Boundary terms in a cluster bound for the spinless t–V model on the stacked kagome lattice at n = 1/2

Spinless fermions move on an infinite three-dimensional lattice with sites A, B and C in each cell. Each cell's bonds, with the far end's cell offset in brackets, are of two types:
  α: A–B, A–C, B–C, B–A(1,0,0), C–A(0,1,0), B–C(1,−1,0)
  β (between layers): A–A(0,0,1), B–B(0,0,1), C–C(0,0,1)
Each site has six bonds.

  H = Σ_bonds [−t T_ij + V q_i q_j],

with T_ij = c†_i c_j + h.c. and q_i = n_i − ½. Here t = 1 and V = 2. There are n = 1/2 fermions per site, or 3/2 per cell, and e is the ground-state energy per site.

Take the cluster A010 B010 A011 B011 C011 A012 B012 C101 A111, with sites numbered 1 to 9 in that order. Sites are named by position, so B100 is site B of cell (1,0,0). Which equalities between the means of equivalent operators raise its lower bound on e most, once the weights of H's own terms are optimized?

Bounds are rounded outwards (lower ones down, upper ones up). Gaps and percentages come from the printed numbers.

Averaging a ground state over the lattice's symmetries keeps its energy and gives equivalent terms equal means. All sites are equivalent. So if a cluster operator h has the same total coefficient, for each type of term, as one cell of H − μ Σ q_i, then 3e = ⟨h⟩, which is at least the lowest level λ of h over all sectors of particle number. Each bound has its own best μ, and a cluster's means refer to a mixture of the lowest states of h with the right density. The cluster has the bonds α 12 34 35 45 48 49 67 89, β 13 24 36 47. Equal weights give
  h = −0.75(T_12 + T_13 + T_24 + T_34 + T_35 + T_36 + T_45 + T_47 + T_48 + T_49 + T_67 + T_89) + 1.5(q_1 q_2 + q_1 q_3 + q_2 q_4 + q_3 q_4 + q_3 q_5 + q_3 q_6 + q_4 q_5 + q_4 q_7 + q_4 q_8 + q_4 q_9 + q_6 q_7 + q_8 q_9) − μ[(1/3)(q_1 + q_2 + q_3 + q_4 + q_5 + q_6 + q_7 + q_8 + q_9)],
and e ≥ −2.0298 at μ ≈ 0.07. The largest sector has 126 states. Some of the means that should agree are (uncertified)
  T_12 0.750, T_34 0.161, T_35 0.634, T_45 0.406, T_48 0.372, T_49 0.372, T_89 0.854;
  q_1 q_2 −0.186, q_3 q_4 −0.045, q_3 q_5 −0.121, q_4 q_5 −0.043, q_4 q_8 −0.033, q_4 q_9 −0.033, q_8 q_9 −0.177;
  T_13 0.369, T_24 0.346;
  q_1 −0.045, q_2 0.114, q_3 0.040, q_4 −0.107, q_5 0.075, q_8 −0.073, q_9 −0.073.
The optimized weights, at μ = 0.12, round to
  h = −0.33(T_12 + T_67)/2 − 1.48 T_34 − 0.05 T_35 − 1.27 T_45 − 2.84(T_48 + T_49)/2 − 0.03 T_89 − 0.23(T_13 + T_36)/2 − 2.77(T_24 + T_47)/2 − 0.31(q_1 q_2 + q_6 q_7)/2 + 2.78 q_3 q_4 + 1.56 q_3 q_5 + 2.71 q_4 q_5 + 4.07(q_4 q_8 + q_4 q_9)/2 + 1.19 q_8 q_9 + 0.55(q_1 q_3 + q_3 q_6)/2 + 5.45(q_2 q_4 + q_4 q_7)/2 − 0.03(q_1 + q_6)/2 + 0.07(q_2 + q_7)/2 − 0.08 q_3 − 0.13 q_4 − 0.19(q_8 + q_9)/2.
With 0, 1, 2, … fermions the lowest levels are about 4.68, −4.54, −4.865, −4.864, −4.871, −4.869, −4.872, −4.871, −4.66, 4.32. The proved minimum gives e ≥ −4.8717/3 = −1.6239. A separate certificate, not shown, has less rounded coefficients, and its own minimum over all particle numbers gives −1.6229.

Upper bounds come from trial states. Uncorrelated sites, filled at random, have energy 0. A Hartree–Fock state in a doubled cell (densities that differ by up to 0.77 on equivalent sites) gives e ≤ −1.2577. Separate rods holding 13/18 of the bonds, in matrix-product states of bond dimension 20, give e ≤ −1.0990. A gap is the distance from a lower bound to −1.2577, relative to the energy 1.2577 gained over the uncorrelated sites.

If operators F and G are equivalent in the lattice, a multiple of F − G may be added to h, and the best one forces ⟨F⟩ = ⟨G⟩. Below, operators are averaged over the permutations generated by (1 6)(2 7). For the five types of operator whose means disagree most, among simple ones on up to three orbitals, imposing just the most violated relation gives
  T_14 − T_15, with mean 0.239: e ≥ −1.6176;
  q_1 T_35 − q_3 T_12, with mean 0.110: e ≥ −1.6193;
  T_16 − T_27, with mean 0.103: e ≥ −1.6225;
  q_5 T_89 − q_3 T_89, with mean 0.076: e ≥ −1.6227;
  q_5 T_14 − q_2 T_15, with mean 0.067: e ≥ −1.6201.
Each step below makes such trials and keeps the best, reoptimizing all coefficients. An arrow is a translation, and ~ another symmetry.
step | F | G | their sites | ⟨F⟩, ⟨G⟩ before | both after | lower bound | its rise as a share of the starting gap
1 | T_14 | T_15 | A010 B011 ~ A010 C011 | −0.008, −0.247 | −0.027 | −1.6176 | 1.5%
2 | q_8 T_29 | q_1 T_25 | C101 B010 A111 ~ A010 B010 C011 | 0.035, −0.025 | 0.008 | −1.6134 | 1.2%
3 | q_2 q_7 | q_1 q_6 | B010 B012 ~ A010 A012 | 0.106, 0.054 | 0.093 | −1.6113 | 0.6%
4 | q_2 q_8 | q_1 q_5 | B010 C101 ~ A010 C011 | 0.061, 0.018 | 0.046 | −1.6084 | 0.8%
5 | q_5 T_12 | q_2 T_89 | C011 A010 B010 ~ B010 C101 A111 | 0.013, −0.059 | −0.006 | −1.6066 | 0.5%
6 | T_27 | T_16 | B010 B012 ~ A010 A012 | 0.114, −0.002 | 0.089 | −1.6058 | 0.2%
7 | q_5 T_27 | q_9 T_27 | C011 B010 B012 ~ A111 B010 B012 | 0.025, −0.036 | −0.002 | −1.6051 | 0.2%
8 | q_8 T_23 | q_9 T_25 | C101 B010 A011 ~ A111 B010 C011 | 0.011, −0.040 | −0.008 | −1.6039 | 0.3%
9 | q_4 T_35 | q_3 T_45 | B011 A011 C011 ~ A011 B011 C011 | −0.042, −0.072 | −0.059 | −1.6024 | 0.4%
10 | q_9 T_28 | q_2 T_15 | A111 B010 C101 ~ B010 A010 C011 | 0.026, −0.005 | 0.016 | −1.6016 | 0.2%
11 | q_2 q_9 | q_1 q_4 | B010 A111 ~ A010 B011 | 0.057, 0.029 | 0.034 | −1.5989 | 0.7%
12 | q_2 T_59 | q_2 T_38 | B010 C011 A111 ~ B010 A011 C101 | 0.041, 0.013 | 0.029 | −1.5985 | 0.1%
13 | q_5 q_8 q_9 | q_3 q_8 q_9 | C011 C101 A111 ~ A011 C101 A111 | 0.032, 0.005 | 0.016 | −1.5981 | 0.1%
14 | T_28 | T_25 | B010 C101 ~ B010 C011 | −0.012, −0.072 | −0.060 | −1.5977 | 0.1%
15 | q_3 T_28 | q_5 T_29 | A011 B010 C101 ~ C011 B010 A111 | −0.001, −0.031 | 0.001 | −1.5972 | 0.1%

At step 4 the largest mismatch, 0.081 between T_39 and T_58, would have gained 0.0002, against 0.0029 for the one kept.

Optimizing the weights of H's terms imposes 20 relations and gives −1.6229. Whole families add to that:
family | more relations | lower bound | share of that gap closed
+ q_i q_j | 8 | −1.6107 | 3.3%
+ q_k q_i q_j | 28 | −1.6150 | 2.2%
+ T_ij | 8 | −1.6155 | 2.0%
+ the families on up to two orbitals together | 16 | −1.6053 | 4.8%
+ the families on up to three orbitals together | 130 | −1.5804 | 12%
The single families' largest mismatches at the optimized weights are q_2 q_8 0.057 against q_1 q_5 0.010; q_1 q_4 q_5 0.012 against q_1 q_2 q_5 −0.024; T_14 −0.008 against T_15 −0.247.
The last row includes 86 relations from families that were not tried alone. The last row took 7 s from a warm start, and the 15 chosen relations reach 60% of its gain over their starting point.

The gap 0.3227 of the best bound splits among the terms of H by the difference of their uncertified means:
term | coefficient per site | mean in the bound | in the best trial state | part of the gap
T_ij on α bonds | −2 | 0.3581 | 0.2145 | 0.287
q_i q_j on α bonds | 4 | −0.0647 | −0.0633 | 0.006
T_ij on β bonds | −1 | 0.4052 | 0.2901 | 0.115
q_i q_j on β bonds | 2 | −0.1002 | −0.1429 | −0.085

Result: −1.5804 ≤ e ≤ −1.2577, a gap of 26%. The lower bound comes from adding the families on up to three orbitals together, by a separate certificate that is not shown.